Certifying the spin gap of 9H-purine in the Pariser–Parr–Pople model

The molecule is C₅H₄N₄, with the SMILES c1ncc2nc[nH]c2n1. Its nine heavy atoms, numbered in that order, have one π orbital each, and the 10 bonds are 1–2–…–9, 1–9 and 4–8. The Hamiltonian is H = −t Σ hᵢⱼ + Σ εᵢnᵢ + U Σ nᵢ↑nᵢ↓ + Σ Vᵢⱼ(nᵢ − zᵢ)(nⱼ − zⱼ), where hᵢⱼ = Σσ (c†ᵢσ cⱼσ + h.c.) hops along a bond. Here t = 2.4 eV and U = 8 eV. The site energy εᵢ is −2 eV on nitrogens 2, 5 and 9, −8 eV on nitrogen 7, and 0 elsewhere. The core charge zᵢ is 2 on atom 7, and 1 elsewhere. The geometry is idealized as flat, with bonds of 1.4 Å and regular rings. The last sum has each pair of atoms once. At r Å apart, Vᵢⱼ is the screened form U/(2√(1 + 0.6117r²)) rounded to 0.01 eV, which at the shortest distances gives 2.70 eV at 1.40 Å, 1.97 eV at 2.265 Å and 1.87 eV at 2.42 Å.

For 10 π electrons in this finite lattice model, E(S) is the lowest energy with total spin S. Which spin lies lowest, and by how much?

Bounds are rounded outwards (lower ones down, upper ones up). Gaps and percentages come from the rounded numbers.

The Hückel levels are −9.444, −5.616, −4.412, −3.430, −1.962, 1.462, 2.048, 2.674 and 4.681 eV, so 10 free electrons close a shell below a gap of 3.424 eV. Atom by atom, the frontier orbitals are (0.37, 0.14, −0.37, −0.44, 0.38, 0.44, −0.03, −0.37, 0.16) at −1.962 eV and (0.30, 0.19, −0.58, 0.16, 0.24, −0.51, 0.07, 0.24, −0.37) at 1.462 eV. The table has the first four of the five possible spins.

S | multiplets | free electrons | E(S) ≤ (Lanczos vector)
0 | 5,292 | −49.73 | −32.961
1 | 7,560 | −46.30 | −30.285
2 | 2,700 | −40.83 | −26.661
3 | 315 | −33.74 | −22.117

The trial states suggest Δ = E(1) − E(0) ≈ 2.676 eV, but a positive lower bound on Δ needs a lower bound on E(1) above −32.961 eV. We minimize ⟨H⟩ over moments for which ⟨A†B⟩ is a positive semidefinite matrix, and verify the dual solution in interval arithmetic. The sector enters as ⟨A†Z⟩ = 0 for Z = Σnᵢ − 10 and the total Sᶻ − S and S⁺, which annihilate a multiplet's top state. Rung 0 draws A and B from 1, cᵢσ, nᵢ, nᵢ↑nᵢ↓, cᵢ↑cᵢ↓ and the spins Sᵢ, and each later rung adds a family, all together with adjoints, spin-rotated images and i ↔ j.

rung | added | moments | seconds | E(0) ≥ | E(1) ≥ | Δ ≥ | Δ ≤
0 | – | 270 and 495 | 0.5 | −41.300 | −37.794 | −4.833 | 11.015
1 | nᵢ↓cᵢ↑ on the 9 atoms | 378 and 711 | 0.6 | −34.737 | −32.630 | 0.331 | 4.452
2 | c†ᵢσ cⱼσ′ and cᵢσ cⱼσ′ on the 10 bonds | 889 and 2091 | 8.6 | −33.929 | −31.711 | 1.250 | 3.644
3 | Sᶻᵢcⱼ↑ + S⁻ᵢcⱼ↓ on the 10 bonds | 1297 and 2907 | 18 | −33.509 | −31.188 | 1.773 | 3.224
4 | nᵢcⱼ↑ on the 10 bonds | 1974 and 4287 | 47 | −33.356 | −30.965 | 1.996 | 3.071

Rung 1 is the first to prove Δ > 0, and the last bracket is 40% as wide as the expected gap. For the other spins, rung 1 without the condition on S⁺ gives E(S) ≥ −28.731 eV for all S ≥ 2. So the ground state is a singlet, and these bounds put every other spin at least 1.996 eV higher. The differences of each rung's two lower bounds, 2.107, 2.218, 2.321 and 2.391 eV from rung 1 on, are only estimates. At rung 2, a rotation-invariant mixture with only ⟨S²⟩ ≥ 2 has 889 moments and gives E(1) ≥ −33.720 eV, a loss of 2.009 eV. Keeping Sᶻ = 1 but dropping the condition on S⁺ gives −31.716 eV, a loss of 0.005 eV.

Some uncertified moments at rung 4, beside the trial states', are:

moment | S = 0, optimum | S = 0, trial | S = 1, optimum | S = 1, trial
⟨Sᶻ₁⟩ | 0.000 | 0.000 | 0.131 | 0.156
⟨Sᶻ₂⟩ | 0.000 | 0.000 | 0.055 | −0.015
⟨Sᶻ₃⟩ | 0.000 | 0.000 | 0.213 | 0.265
⟨Sᶻ₄⟩ | 0.000 | 0.000 | 0.052 | 0.049
⟨Sᶻ₅⟩ | 0.000 | 0.000 | 0.107 | 0.104
⟨Sᶻ₆⟩ | 0.000 | 0.000 | 0.195 | 0.233
⟨Sᶻ₇⟩ | 0.000 | 0.000 | 0.033 | 0.018
⟨Sᶻ₈⟩ | 0.000 | 0.000 | 0.066 | 0.018
⟨h₁₂⟩ | 1.175 | 1.168 | 1.193 | 1.312
⟨h₁₉⟩ | 1.281 | 1.309 | 0.914 | 0.723
⟨h₂₃⟩ | 1.273 | 1.299 | 1.004 | 1.014
⟨h₃₄⟩ | 1.105 | 1.106 | 0.845 | 0.681
⟨h₄₅⟩ | 0.942 | 0.902 | 1.141 | 1.231
⟨h₄₈⟩ | 1.053 | 1.095 | 0.912 | 0.967
⟨h₅₆⟩ | 1.431 | 1.468 | 0.966 | 0.892
⟨h₆₇⟩ | 0.954 | 0.940 | 0.894 | 0.875
electrons per orbital at −1.962 | 1.863 | 1.904 | 1.318 | 1.238
electrons per orbital at 1.462 | 0.153 | 0.116 | 0.779 | 0.870
electrons per orbital at 2.048 | 0.108 | 0.090 | 0.250 | 0.178
electrons per orbital at 2.674 | 0.078 | 0.074 | 0.137 | 0.131